How low can the lattice energy of rigid-ion MgSiN₂ be, over all crystal structures?

Ions are modelled as classical hard spheres with central point charges: Mg²⁺ of radius 0.7 Å, Si⁴⁺ of radius 0.35 Å and N³⁻ of radius 1.45 Å. Two ions that don't overlap have the energy Z_i Z_j/r, with r in Å, so the unit is e²/(4πε₀ Å), about 14.4 eV. The radii only define a model, which needn't reproduce a real compound. Bound E₀, the infimum of the Ewald energy per formula unit over all periodic arrangements with the composition MgSiN₂, at any density and with any cell.

Bounds are rounded outwards (lower ones down, upper ones up). Gaps come from the printed bounds.

Onsager spreads each charge over its ion's surface. By Newton's theorem no pair energy changes, and the total with the self-energies Z²/(2R) is a nonnegative field energy. So E₀ ≥ −(4/0.7 + 16/0.35 + 18/1.45)/2 ≈ −(5.7143 + 45.7143 + 12.4138)/2 ≥ −32.0. Shells of like sign may overlap, since that only lowers their repulsion. So the cations' shells can grow by δ if the anions' shrink by δ. The best δ solves 4/(0.7 + δ)² + 16/(0.35 + δ)² = 18/(1.45 − δ)², and δ = 0.55 gives E₀ ≥ −(4/1.25 + 16/0.9 + 18/0.9)/2 ≈ −(3.2 + 17.7778 + 20)/2 ≥ −20.49.

The contact distances are Mg–Mg 1.4, Mg–Si 1.05, Mg–N 2.15, Si–Si 0.7, Si–N 1.8, N–N 2.9, and the radius ratios are 0.48 and 0.24. Each structure type (or its antitype) below has its free parameters tuned within a range and is shrunk until ions touch. Only the nearest shells are listed.
type | N around Mg | N around Si | touching, to 0.5% | volume (Å³) | E, at most
chalcopyrite (c/a = 1.83) | 4 at 2.15, 4 at 3.51 | 4 at 1.80, 4 at 3.70 | Mg–N, Si–N, N–N | 46.2 | −16.277
α-NaFeO₂ (c/a = 5.24) | 6 at 2.17, 6 at 3.63 | 6 at 2.06, 6 at 3.57 | N–N | 37.4 | −15.586
γ-LiFeO₂ (c/a = 1.94) | 6 at 2.15, 8 at 3.65 | 2 at 2.02, 4 at 2.15 | Mg–N, N–N | 38.5 | −15.450
The first is I-42d with a = 4.654 and c/a = 1.833, Mg at (0, 0, 0), Si at (0, 0, 1/2), N at (0.314, 1/4, 1/8).
The chalcopyrite type lies 4.213 above the better smearing bound. No shells overlap in it, so all of that is field energy.

More generally, replace each pair energy by a smooth h_ij(r) that is no larger beyond contact. If the matrix of Fourier transforms ĥ_ij(k) is positive semidefinite, the sum of h over all pairs and self-pairs is a sum of squares over k, so E₀ ≥ −[h_MgMg(0) + h_SiSi(0) + 2h_NN(0)]/2. A semidefinite program takes h_ij as a Gaussian-smoothed pair energy plus a polynomial in r² times a Gaussian, and interval arithmetic verifies it. Its dual is the relaxed optimum, a set of neighbour shells (uncertified, and counted only above 0.02 neighbours) that no crystal need have. Gaps are relative to the best lattice energy found.
method | N touching Mg | N touching Si | h_MgMg(0), h_SiSi(0), h_NN(0) | lower bound | gap | seconds (per Gaussian width)
ionic radii | – | – | 5.714, 45.714, 6.207 | −32.0 | 97% | –
shifted radii | – | – | 3.200, 17.778, 10.000 | −20.49 | 26% | –
degree 3 | 3.61 | 6.27 | 2.640, 13.106, 9.831 | −17.71 | 8.8% | 0.4
degree 7 | 2.67 | 5.78 | 2.491, 12.738, 9.579 | −17.194 | 5.6% | 0.7
degree 15 | 2.65 | 5.71 | 2.489, 12.732, 9.536 | −17.147 | 5.3% | 2.1
degree 23 | 2.65 | 5.71 | 2.4889, 12.7292, 9.5365 | −17.146 | 5.3% | 3.3
So −17.146 ≤ E₀ ≤ −16.277.

nearest shells | relaxed optimum | chalcopyrite type
Mg around Mg | 8.79 at 3.52, 1.13 at 4.28 | 4 at 3.16, 4 at 4.65
Si around Mg | 1.46 at 3.19, 0.047 at 3.88 | 4 at 3.16, 4 at 3.29
N around Mg | 2.65 at 2.15, 5.42 at 3.83 | 4 at 2.15, 4 at 3.51
Si around Si | 10.2 at 2.86, 4.01 at 3.48 | 4 at 3.16, 4 at 4.65
N around Si | 5.71 at 1.80, 17 at 3.47 | 4 at 1.80, 4 at 3.70
N around N | 12.9 at 2.90, 11.1 at 4.46 | 2 at 2.90, 4 at 2.96
Without the hard cores between like charges, the bound falls to −18.29, and the optimum has N–N pairs at 2.34.